Choosing N-representability conditions beyond P, Q and G: 8 electrons in 7 orbitals of the molecule B=C(N)OO with its C–O4 bond stretched to 2.90 Å

The molecule CH₄BNO₂ (SMILES B=C(N)OO, with its heavy atoms numbered from the left), with its C–O4 bond stretched from 1.42 to 2.90 Å. Bond lengths in Å: B–C 1.40; C–N 1.42. We keep 8 electrons in 7 localized RHF/6-31G orbitals, and freeze the other 30. Filled in the mean field: 1 = σ(C–N), 2 = p(O4), 3 = σ(C–O4), 4 = π(B–C). Empty: 5 = σ*(N–C–O4), 6 = π*(B–C), 7 = σ*(C–N).

H = Σ h_pq E_pq + ½ Σ (pq|rs)(E_pq E_rs − δ_qr E_ps), where E_pq = a_p†a_q + b_p†b_q, and a and b annihilate up and down electrons. Our bounds are for this finite model, defined by these rounded integrals, with h_pq = h_qp, (pq|rs) = (qp|rs) = (rs|pq) and all others zero. Repulsion integrals under 8 were replaced by their mean field. All energies are in millihartree.
h11 = −3249, h22 = −2988, h33 = −2937, h44 = −2387, h55 = −2620, h66 = −1934, h77 = −2242, h12 = 1, h13 = −4, h14 = −2, h15 = 56, h17 = −119, h23 = 3, h24 = −4, h26 = −8, h34 = −5, h35 = 106, h36 = −44, h37 = 41, h46 = 398, h56 = 42, h57 = −145, h67 = 11
(11|11) = 746, (11|22) = 158, (11|33) = 213, (11|44) = 389, (11|55) = 449, (11|66) = 348, (11|77) = 664, (22|22) = 787, (22|33) = 591, (22|44) = 162, (22|55) = 277, (22|66) = 150, (22|77) = 175, (33|33) = 571, (33|44) = 217, (33|55) = 331, (33|66) = 200, (33|77) = 232, (44|44) = 453, (44|55) = 396, (44|66) = 425, (44|77) = 396, (55|55) = 497, (55|66) = 354, (55|77) = 464, (66|66) = 440, (66|77) = 356, (77|77) = 663
(14|14) = 19, (15|15) = 32, (16|16) = 14, (17|17) = 147, (23|23) = 32, (35|35) = 112, (37|37) = 15, (45|45) = 16, (46|46) = 124, (47|47) = 21, (56|56) = 11, (57|57) = 38, (67|67) = 20
(11|13) = −22, (11|17) = −63, (11|35) = 94, (11|37) = 41, (11|46) = −114, (11|57) = −61, (22|13) = 15, (22|17) = 10, (22|26) = 8, (22|35) = −176, (22|36) = 16, (22|37) = −55, (22|46) = −23, (22|56) = −9, (22|57) = 37, (33|13) = 13, (33|17) = 22, (33|35) = −131, (33|36) = 13, (33|37) = −43, (33|46) = −38, (33|56) = −8, (33|57) = 32, (44|15) = −28, (44|17) = 68, (44|35) = 88, (44|37) = 19, (44|46) = −63, (44|57) = −27, (55|15) = −19, (55|17) = 57, (55|35) = 73, (55|37) = 14, (55|46) = −112, (55|57) = −16, (66|15) = −23, (66|17) = 60, (66|35) = 75, (66|37) = 17, (66|46) = −9, (66|57) = −23, (77|13) = −13, (77|17) = −32, (77|35) = 97, (77|37) = 46, (77|46) = −126, (77|57) = −36
(13|17) = 8, (13|57) = 11, (14|16) = −15, (14|47) = 18, (14|67) = −18, (15|17) = −38, (15|37) = 8, (15|46) = 9, (15|57) = 16, (16|47) = −16, (16|67) = 16, (17|35) = 24, (17|46) = −37, (23|25) = −14, (35|37) = 32, (35|46) = −34, (35|57) = −17, (37|46) = −11, (45|56) = −12, (47|67) = −20

How cheaply can we bound the energy E of the lowest singlet to within 0.7? The variational 2-RDM (two-electron reduced density matrix) lower bound, or bootstrap, is a semidefinite program. Its unknowns are the one- and two-body moments (expectation values), and it minimizes ⟨H⟩ under conditions that the true state meets. The moments that it finds, the minimizer, need not be those of any state. They can be taken real, and averaged over spin rotations. We start with the sum rules ⟨N⟩ = 8, ⟨E_pq N⟩ = 8⟨E_pq⟩ and ⟨S²⟩ = 0, and with ⟨O†O⟩ ≥ 0 for every O that removes two electrons (the P condition), adds two (Q) or moves one (G). At each step we try further conditions, going on to larger ones, up to a limit, if none gains much. We shortlist them by their results, and from that list keep the cheapest that meets the target, or else the cheapest that gains at least nine tenths as much as the best.

For orbital 1, say, α1 = a1†a1, β1 = b1†b1, α1′ = 1 − α1, n1 = E11, m1 = 2 − n1, S1 is its spin, and z1, s1 and d1 project on zero, single and double occupation. A configuration lists the number of electrons in each orbital. The upper bound comes from a trial state, here the lowest singlet eigenvector, at −13822.76. Its main configurations, with their weights rounded down, are 2222000 84.4%, 2212100 4.0%, 2202200 3.9%, 2220020 2.9%, 2202101 0.92%, 2211110 0.83%. Numbers are computed in floating point unless they are called proved. Proved bounds are rounded outwards. Unproved energies and gains can be off by 1 in their last digit, as we round them so that they add up. Working uses the printed numbers, an expectation value given without working uses the unrounded moments, and a 0 may be a small number rounded.

Step 1. P, Q and G give −13828.81, which leaves a gap of 6.05. We show a few of the moments, rounded, in units of 10⁻⁴. We mostly pick ones that differ a lot from the trial state's, or that a test below depends on.
moment | meaning | trial state | minimizer
m1n5 | holes in σ(C–N) times electrons in σ*(N–C–O4) | 49 | 170
m1n7 | holes in σ(C–N) times electrons in σ*(C–N) | 218 | 299
m3n6 | holes in σ(C–O4) times electrons in π*(B–C) | 275 | 531
m4n6 | holes in π(B–C) times electrons in π*(B–C) | 1541 | 1726
n5n6 | electrons in σ*(N–C–O4) times electrons in π*(B–C) | 239 | 537
E64 | an electron from π(B–C) to π*(B–C) | 1106 | 1056
E71² | a pair from σ(C–N) to σ*(C–N) | −1336 | −1513
Against the trial state, the minimizer changes the terms of H that move no electrons by +8.8. Among the others, it saves most on moving a pair from σ(C–N) to σ*(C–N) (−2.6), then an electron from π(B–C) to π*(B–C) (−2.5), then two electrons from σ(C–O4) and π(B–C) to σ*(N–C–O4) and π*(B–C) (−2.0).
With K = n5 + n6 + n7 electrons excited, ⟨K(K − 1)⟩/⟨K⟩ would be 1 for double excitations alone. It is 0.94 in the trial state and 1.23 in the minimizer, whose excitations come in larger bunches.

Erdahl's T2 condition is ⟨O†O + OO†⟩ ≥ 0 for any sum O of products of a creator followed by two annihilators. The three-body terms cancel. The negative eigenvalues of the whole T2 matrix, over spin orbitals, add up to −9485 in those units, with most weight on products of the orbitals 5†46 (5%), 6†35 (4%), 5†35 (3%) and 3†46 (3%).

To find the numbered tests, we scan thousands of simple inequalities at the minimizer, and pick a few that it breaks, favouring short ones with a large estimated gain.

(1) An odd number of electrons in σ(C–N), σ*(N–C–O4) and σ*(C–N) leaves a net spin. With Y = m1 − n5 − n7 + 1 and T = S1 + S5 + S7, Y + 2Tz is odd, so its square is at least 1, and averaging over rotations gives 3Y² + 4T² ≥ 3.
⟨Y²⟩ = ⟨1 + 3 m1 − n5 − n7 + 2 z1 + 2 d5 + 2 d7 − 2 m1n5 − 2 m1n7 + 2 n5n7⟩ = 10000 + 3(159) − 1584 − 348 + 2(74) + 2(489) + 2(73) − 2(170) − 2(299) + 2(181) = 9241
⟨T²⟩ = ⟨¾ s1 + ¾ s5 + ¾ s7 + 2 S1·S5 + 2 S1·S7 + 2 S5·S7⟩ = ¾(12) + ¾(607) + ¾(203) + 2(−3) + 2(1) + 2(−83) = 446.5
⟨3Y² + 4T² − 3⟩ = 3(9241) + 4(446.5) − 30000 = −491, which is impossible. The trial state gives 87.

(2) This tests the amplitude for moving a pair from π(B–C) to σ*(N–C–O4) with the T2 operators u = a5†a4a6, v = b5†b4a6 and w = b4†b5a6, writing (u,v) for ⟨u†v + vu†⟩.
(u,u) = ⟨α4α5′α6 + α4′α5α6′⟩ = ⟨½ n6 + ¼ m4n5 − ¼ m4n6 − ¼ n5n6 − ⅓ S4·S5 + ⅓ S4·S6 − ⅓ S5·S6⟩ = ½(974) + ¼(510) − ¼(1726) − ¼(537) − ⅓(47) + ⅓(−149) − ⅓(−35) ≈ −4.9, which is already impossible
(v,v) = ⟨β4β5′α6 + β4′β5α6′⟩ = ⟨½ n6 + ¼ m4n5 − ¼ m4n6 − ¼ n5n6 − ⅓ S4·S5 − ⅓ S4·S6 + ⅓ S5·S6⟩ = ½(974) + ¼(510) − ¼(1726) − ¼(537) − ⅓(47) − ⅓(−149) + ⅓(−35) ≈ 71
(w,w) = ⟨β4′β5α6 + β4β5′α6′⟩ = ⟨1 − ½ m4 − ½ n5 − ½ n6 + ¼ m4n5 + ¼ m4n6 + ¼ n5n6 − ⅓ S4·S5 + ⅓ S4·S6 − ⅓ S5·S6⟩ = 10000 − ½(987) − ½(1584) − ½(974) + ¼(510) + ¼(1726) + ¼(537) − ⅓(47) + ⅓(−149) − ⅓(−35) ≈ 8867
(u,v) = ⟨a4†b5†b4a5⟩ = ⟨−⅔ S4·S5⟩ = −⅔(47) ≈ −31
(u,w) = ⟨a5†b5†b4a4⟩ = ⟨½ E54²⟩ = ½(−1036) = −518
(v,w) = 0
For O = 20u + 5v + w, (O,O) = 400(−4.9) + 25(71) + 8867 + 200(−31) + 40(−518) + 10(0) = −18238, which is impossible. The trial state gives 7383. Mixing in 18238/25621 ≈ 71% of the trial state would repair it, so alone it can close at most that much of the gap.

T2′ extends T2 by letting each of its two squares add its own single annihilators, on any of the same orbitals, to O. Braces limit O to some orbitals. Three sets in braces give the orbitals for each of O's three factors. Doublet or quartet limits O to that spin. We can ask that a few orbitals have a positive reduced density matrix, with only the electron numbers and spins that the other orbitals can complete. Its higher moments are new unknowns, shared with any other condition on those orbitals.
A condition's cost is its number of Lagrange multipliers: one for an equation or inequality, and r(r + 1)/2 for each spin block with r rows, which makes 3724 for P, Q and G. Its least eigenvalue is that of its matrix at the current minimizer, in the moments' units, with a row for each distinct product of operators. Its gain is the rise in the bound when we add it and solve again. A density matrix has a row for each allowed state. Higher moments are chosen to make the least eigenvalue as large as possible, even where kept conditions share them.
To search for good orbitals for a type of condition, we estimate the gains of many choices, solve with up to three of the most promising, and list the best. Other candidates may just take the orbitals of a numbered test. In all we solve with 16 conditions, and list 8.
condition | cost | least eigenvalue | gain
(2) alone | 1 | – | 0.28
(1) for every choice of orbitals | 35 | – | 0.12
T2 on {1,6} | 39 | −9.9 | 0.03
quartet T2 on {4,5,6} | 45 | −34 | 0.25
T2 on {4,5}†{6}{4,5} | 46 | −51 | 0.35
density matrix of {1,5,7} | 105 | −1.8 | 0.97
density matrices of {1,5,7} and {4,5,6} | 210 | −4.7 | 1.42
T2′ on {3,5,7}†{4,6}{4,6} | 259 | −66 | 0.80
We keep the density matrices of {1,5,7} and {4,5,6}, and the gap falls to 4.63.

Step 2.
moment | meaning | trial state | minimizer
z1 | σ(C–N) empty | 52 | 69
m4n5 | holes in π(B–C) times electrons in σ*(N–C–O4) | 260 | 460
n5n6 | electrons in σ*(N–C–O4) times electrons in π*(B–C) | 239 | 422
E64 | an electron from π(B–C) to π*(B–C) | 1106 | 1074
E41E76 | electrons from σ(C–N) to π(B–C) and from π*(B–C) to σ*(C–N) | 218 | 299
⟨K(K − 1)⟩/⟨K⟩ is 1.17, against 0.94 in the trial state.

T1 is like T2, but for products of three annihilators. The negative eigenvalues of T1 add up to −1649, led by 346 (11%), 345 (8%), 356 (7%) and 456 (7%). Those of T2 add up to −7462, led by 3†46 (4%), 5†46 (3%), 3†35 (3%) and 4†35 (3%).

(3) This tests the amplitude for moving two electrons from σ(C–N) and π*(B–C) to π(B–C) and σ*(C–N) with the T2 operators u = b1†a1a7, v = b4†a1a6 and w = b3†a1a5.
(u,u) = ⟨α1β1′α7 + α1′β1α7′⟩ = ⟨½ m1 − z1 + ⅔ S1·S7⟩ = 6
(v,v) = ⟨α1β4′α6 + α1′β4α6′⟩ = ⟨½ m1 − ¼ m1m4 − ¼ m1n6 + ¼ m4n6 + ⅓ S1·S4 + ⅓ S1·S6 + ⅓ S4·S6⟩ = 377
(w,w) = ⟨α1β3′α5 + α1′β3α5′⟩ = ⟨½ m1 − ¼ m1m3 − ¼ m1n5 + ¼ m3n5 + ⅓ S1·S3 + ⅓ S1·S5 + ⅓ S3·S5⟩ = 533
(u,v) = ⟨−a7†b4†b1a6⟩ = ⟨−⅓ E41E76 − ⅙ E71E46⟩ = −71
(u,w) = ⟨−a7†b3†b1a5⟩ = ⟨−⅓ E31E75 − ⅙ E71E35⟩ = 50
(v,w) = ⟨−a6†b3†b4a5⟩ = ⟨−⅓ E34E65 − ⅙ E64E35⟩ = −84
For O = 14u + 2v − w, (O,O) = 196(6) + 4(377) + 533 + 56(−71) − 28(50) − 4(−84) = −1823, which is impossible. The trial state gives 859. So alone it can close at most 1823/2682 ≈ 68% of the gap.

(4) This tests the amplitude for moving two electrons from π(B–C) and π*(B–C) to σ(C–N) and σ*(C–N) with the T1 operators u = a1a5a7 and v = a4a5a6.
(u,u) = ⟨α1α5α7 + α1′α5′α7′⟩ = ⟨½ m1 − ¼ m1n5 − ¼ m1n7 + ¼ n5n7 + ⅓ S1·S5 + ⅓ S1·S7 + ⅓ S5·S7⟩ = ½(152) − ¼(95) − ¼(269) + ¼(187) + ⅓(−4) + ⅓(−2) + ⅓(−89) ≈ 0.1
(v,v) = ⟨α4α5α6 + α4′α5′α6′⟩ = ⟨½ m4 − ¼ m4n5 − ¼ m4n6 + ¼ n5n6 + ⅓ S4·S5 + ⅓ S4·S6 + ⅓ S5·S6⟩ = ½(980) − ¼(460) − ¼(1683) + ¼(422) + ⅓(22) + ⅓(−157) + ⅓(−37) ≈ 2.4
(u,v) = ⟨a1†a7†a6a4⟩ = ⟨⅙ E14E76 − ⅙ E74E16⟩ = ⅙(58) − ⅙(1) = 9.5
For O = u − v, (O,O) = 0.1 + 2.4 − 2(9.5) = −16.5, which is impossible. The trial state gives 2.6.

We solve with 27 conditions, and list 12. From a long list like this one we also drop some at random, but never the best of all.
condition | cost | least eigenvalue | gain
(3) alone | 1 | – | 0.25
(4) with any coefficients | 3 | −8.3 | 0.16
(3) with any coefficients | 6 | −9.4 | 0.25
T2 on {1,6} | 39 | −5.0 | 0.01
T1 on {5}{1,4}{6,7} | 46 | −10 | 0.17
density matrix of {3,4,6} | 105 | −4.1 | 0.19
density matrix of {1,5,7} | 105 | 0 | 0.00
density matrices of {1,3,5} and {3,4,6} | 210 | −4.1 | 0.28
T1 on {3,4,5,6} | 220 | −71 | 0.72
density matrices of {1,3,5}, {3,4,6} and {4,6,7} | 315 | −4.1 | 0.38
T1 on {4,6}{3,5,6,7}{3,5,6,7} | 451 | −75 | 0.95
T2′ on {4,6}†{4,6}{3,5,7} | 673 | −78 | 0.61
The last addition has cut the gain of the density matrix of {1,5,7} from 0.97 to 0.00. We keep T1 on {4,6}{3,5,6,7}{3,5,6,7}, and the gap falls to 3.68.

Step 3.
moment | meaning | trial state | minimizer
z1 | σ(C–N) empty | 52 | 68
m1n6 | holes in σ(C–N) times electrons in π*(B–C) | 30 | 145
n6n7 | electrons in π*(B–C) times electrons in σ*(C–N) | 57 | 166
E64 | an electron from π(B–C) to π*(B–C) | 1106 | 1175
E41E76 | electrons from σ(C–N) to π(B–C) and from π*(B–C) to σ*(C–N) | 218 | 302

The negative eigenvalues of T1 add up to −1017, led by 146 (9%), 357 (9%), 167 (9%) and 157 (8%). Those of T2 add up to −4238, led by 7†46 (3%), 1†16 (3%), 6†46 (3%) and 1†14 (3%).

(5) This tests the amplitude for moving two electrons from σ(C–N) and π*(B–C) to π(B–C) and σ*(C–N) with the T2 operators u = b1†a1a7, v = b4†a1a6 and w = b5†a1a5.
(u,u) = ⟨α1β1′α7 + α1′β1α7′⟩ = ⟨½ m1 − z1 + ⅔ S1·S7⟩ = ½(151) − 68 + ⅔(−2) ≈ 6.2
(v,v) = ⟨α1β4′α6 + α1′β4α6′⟩ = ⟨½ m1 − ¼ m1m4 − ¼ m1n6 + ¼ m4n6 + ⅓ S1·S4 + ⅓ S1·S6 + ⅓ S4·S6⟩ = ½(151) − ¼(100) − ¼(145) + ¼(1628) + ⅓(−13) + ⅓(9) + ⅓(−150) ≈ 370
(w,w) = ⟨α1α5β5′ + α1′α5′β5⟩ = ⟨½ n5 − d5 + ⅔ S1·S5⟩ = ½(1592) − 463 + ⅔(−6) = 329
(u,v) = ⟨−a7†b4†b1a6⟩ = ⟨−⅓ E41E76 − ⅙ E71E46⟩ = −⅓(302) − ⅙(−179) ≈ −71
(u,w) = ⟨−a7†b5†b1a5⟩ = ⟨−⅙ E71n5 − ⅓ E51E75⟩ = −⅙(−43) − ⅓(−75) ≈ 32
(v,w) = ⟨−a6†b5†b4a5⟩ = ⟨−⅙ E64n5 − ⅓ E54E65⟩ = −⅙(553) − ⅓(−195) ≈ −27.2
For O = 12u + 2v − w, (O,O) = 144(6.2) + 4(370) + 329 + 48(−71) − 24(32) − 4(−27.2) ≈ −1365, which is impossible. The trial state gives 748. So alone it can close at most 1365/2113 ≈ 65% of the gap.

We solve with 24 conditions, and list 11.
condition | cost | least eigenvalue | gain
(5) alone | 1 | – | 0.23
(5) with any coefficients | 6 | −9.1 | 0.23
density matrix of {1,3,5} | 105 | −1.3 | 0.12
T2′ on {1,7}†{1}{4,6} | 146 | −18 | 0.17
density matrices of {1,3,5} and {4,6,7} | 210 | −1.3 | 0.19
T1 on {3,4,5,6} | 220 | −7.5 | 0.08
quartet T2 on {1,4,6,7} | 300 | −19 | 0.57
T2 on {1,3,5} | 423 | −12 | 0.08
T1 on {1,4,5,6,7} | 875 | −28 | 1.25
density matrix of {1,4,6,7} | 902 | −0.85 | 1.16
T2 on {1,4,6,7}†{1,7}{1,4,5,7} | 1386 | −22 | 0.84
We keep T1 on {1,4,5,6,7}, and the gap falls to 2.43.

Step 4.
moment | meaning | trial state | minimizer
n5 | electrons in σ*(N–C–O4) | 1508 | 1582
z1 | σ(C–N) empty | 52 | 59
m1m3 | holes in σ(C–N) times holes in σ(C–O4) | 31 | 87
E31 | an electron from σ(C–N) to σ(C–O4) | −63 | −110
E64 | an electron from π(B–C) to π*(B–C) | 1106 | 1164
Against the trial state, the minimizer changes the terms of H that move no electrons by +6.96. Among the others, it saves most on moving an electron from π(B–C) to π*(B–C) (−2.16), then an electron from σ(C–O4) to σ*(N–C–O4) (−1.32), then an electron from σ*(N–C–O4) to σ*(C–N) (−1.26).

The negative eigenvalues of T1 add up to −527, led by 167 (12%), 357 (8%), 345 (8%) and 157 (8%). Those of T2 add up to −2438, led by 3†35 (4%), 5†35 (4%), 4†17 (3%) and 3†34 (3%).

(6) This tests the amplitude for moving two electrons from σ(C–N) and π*(B–C) to π(B–C) and σ*(C–N) with the T2 operators u = b1†a1a7, v = b4†a1a6, w = b3†a1a5 and x = b1†a3a7.
(u,u) = ⟨α1β1′α7 + α1′β1α7′⟩ = ⟨½ m1 − z1 + ⅔ S1·S7⟩ = 10
(v,v) = ⟨α1β4′α6 + α1′β4α6′⟩ = ⟨½ m1 − ¼ m1m4 − ¼ m1n6 + ¼ m4n6 + ⅓ S1·S4 + ⅓ S1·S6 + ⅓ S4·S6⟩ = 388
(w,w) = ⟨α1β3′α5 + α1′β3α5′⟩ = ⟨½ m1 − ¼ m1m3 − ¼ m1n5 + ¼ m3n5 + ⅓ S1·S3 + ⅓ S1·S5 + ⅓ S3·S5⟩ = 529
(x,x) = ⟨β1′α3α7 + β1α3′α7′⟩ = ⟨½ m3 − ¼ m1m3 + ¼ m1n7 − ¼ m3n7 + ⅓ S1·S3 + ⅓ S1·S7 + ⅓ S3·S7⟩ = 789
(u,v) = ⟨−a7†b4†b1a6⟩ = ⟨−⅓ E41E76 − ⅙ E71E46⟩ = −57
(u,w) = ⟨−a7†b3†b1a5⟩ = ⟨−⅓ E31E75 − ⅙ E71E35⟩ = 55
(u,x) = ⟨−a3†a1 + a3†a1β1′ + a3†a1α7⟩ = ⟨−½ E31 + ½ E31m1 + ⅙ E31n7 − ⅙ E71E37⟩ = 38
(v,w) = ⟨−a6†b3†b4a5⟩ = ⟨−⅓ E34E65 − ⅙ E64E35⟩ = −54
(v,x) = 0
(w,x) = 0
For O = 20u + 3v − 2w − x, (O,O) = 400(10) + 9(388) + 4(529) + 789 + 120(−57) − 80(55) − 40(38) − 12(−54) − 6(0) + 4(0) = −1715, which is impossible. The trial state gives 2172.

(7) This tests the amplitude for moving an electron from σ(C–N) to σ(C–O4) with the T1 operators u = a1a5a7 and v = a3a5a7.
(u,u) = ⟨α1α5α7 + α1′α5′α7′⟩ = ⟨½ m1 − ¼ m1n5 − ¼ m1n7 + ¼ n5n7 + ⅓ S1·S5 + ⅓ S1·S7 + ⅓ S5·S7⟩ = ½(144) − ¼(108) − ¼(243) + ¼(190) + ⅓(−2) + ⅓(−4) + ⅓(−83) ≈ 2.1
(v,v) = ⟨α3α5α7 + α3′α5′α7′⟩ = ⟨½ m3 − ¼ m3n5 − ¼ m3n7 + ¼ n5n7 + ⅓ S3·S5 + ⅓ S3·S7 + ⅓ S5·S7⟩ = ½(1747) − ¼(2545) − ¼(410) + ¼(190) + ⅓(−386) + ⅓(−56) + ⅓(−83) = 7.25
(u,v) = ⟨−a3†a1 + a3†a1α5 + a3†a1α7⟩ = ⟨−½ E31 + ⅙ E31n5 + ⅙ E31n7 − ⅙ E51E35 − ⅙ E71E37⟩ = −½(−110) + ⅙(−143) + ⅙(−64) − ⅙(19) − ⅙(44) = 10
For O = 3u − 2v, (O,O) = 9(2.1) + 4(7.25) − 12(10) ≈ −72, which is impossible. The trial state gives 41. So alone it can close at most 72/113 ≈ 64% of the gap.

We solve with 27 conditions, and list 12.
condition | cost | least eigenvalue | gain
(7) alone | 1 | – | 0.03
(6) with any coefficients | 10 | −4.3 | 0.08
density matrix of {1,3,7} | 105 | −1.1 | 0.10
density matrices of {1,3,5}, {1,3,7} and {3,4,6} | 315 | −1.1 | 0.25
T2 on {1,3,4}†{1,3}{5,6,7} | 837 | −8.5 | 0.16
density matrix of {1,3,5,7} | 902 | −0.63 | 0.55
density matrix of {1,4,6,7} | 902 | −0.17 | 0.26
quartet T2 on {1,3,4,5,7} | 1275 | −15 | 0.33
T2′ on {1,3,5,7}†{1,7}{1,3,5,7} | 1806 | −22 | 0.26
T1 on {1,3,4,5,6,7} | 2695 | −25 | 1.15
T2′ on {1,3,5,7} | 2928 | −30 | 0.36
T2 on {1,3,4,5,6,7}†{1,3,5}{3,5,7} | 4236 | −24 | 0.30
We keep T1 on {1,3,4,5,6,7}, and the gap falls to 1.28.

Step 5.
moment | meaning | trial state | minimizer
m2 | holes in p(O4) | 1 | 23
m2n6 | holes in p(O4) times electrons in π*(B–C) | 0 | 29
S2·S5 | spin correlation of p(O4) and σ*(N–C–O4) | −1 | −10
E64 | an electron from π(B–C) to π*(B–C) | 1106 | 1134
E71E64 | electrons from σ(C–N) to σ*(C–N) and from π(B–C) to π*(B–C) | 492 | 564

The negative eigenvalues of T1 add up to −72, led by 266 (14%), 267 (10%), 356 (9%) and 167 (7%). Those of T2 add up to −876, led by 3†35 (6%), 5†35 (5%), 4†26 (4%) and 6†46 (3%).

We solve with 14 conditions, and list 11.
condition | cost | least eigenvalue | gain
T2 on {1,2,3} | 423 | 2.5 | 0.00
density matrix of {3,4,5,6} | 902 | −0.19 | 0.10
density matrix of {1,3,5,7} | 902 | −0.11 | 0.10
T2′ on {2,3,4,5,6}†{2,4,6}{3,4,6} | 3705 | −7.5 | 0.02
all of T1 | 6958 | −7.4 | 0.05
T2 on {1,2,3,4,5,6}†{2,4,6}{3,4,5,6} | 8745 | −7.4 | 0.02
T2 on {3,4,5,6,7} | 9150 | −31 | 0.17
T2′ on {3,4,5,6,7} | 10455 | −52 | 0.28
T2 on {2,3,4,5,6,7}†{2,3,4,5,6}{3,4,5,6,7} | 25005 | −38 | 0.27
T2′ on {1,3,4,5,6,7} | 30201 | −70 | 1.04
T2′ on {1,2,3,4,5,6,7}†{1,3,4,5,6}{3,4,5,6,7} | 37443 | −66 | 0.88
We keep T2′ on {1,3,4,5,6,7}, and the gap falls to 0.24.

These five additions cost 34432, and meet the target. Leaving out each addition in turn would lose 0.00, 0.00, 0.00, 0.00 and 1.04. So T1 on {1,3,4,5,6,7}, the costliest that the target can spare, could now be dropped, which would save 2695 and leave a gap of 0.24. For comparison, P, Q and G would leave 1.31 with all of T1 at a cost of 6958, or 0.23 with all of T2′ at a cost of 74781.

For the conditions that we kept, the Lagrange multipliers write H as a constant plus terms with nonnegative expectation values (a sum-of-squares certificate, too long to print). Rounding them and the trial state, checking in exact arithmetic and rounding the result outwards proves −13823.00 ≤ E ≤ −13822.75.
Evaluating the certificate in the trial state shows where the remaining gap is, rounded so as to add up: 0.01 in Q, 0.09 in G, 0.01 in T1 on {1,3,4,5,6,7} and 0.13 in T2′ on {1,3,4,5,6,7}. The other conditions have under 0.01 each.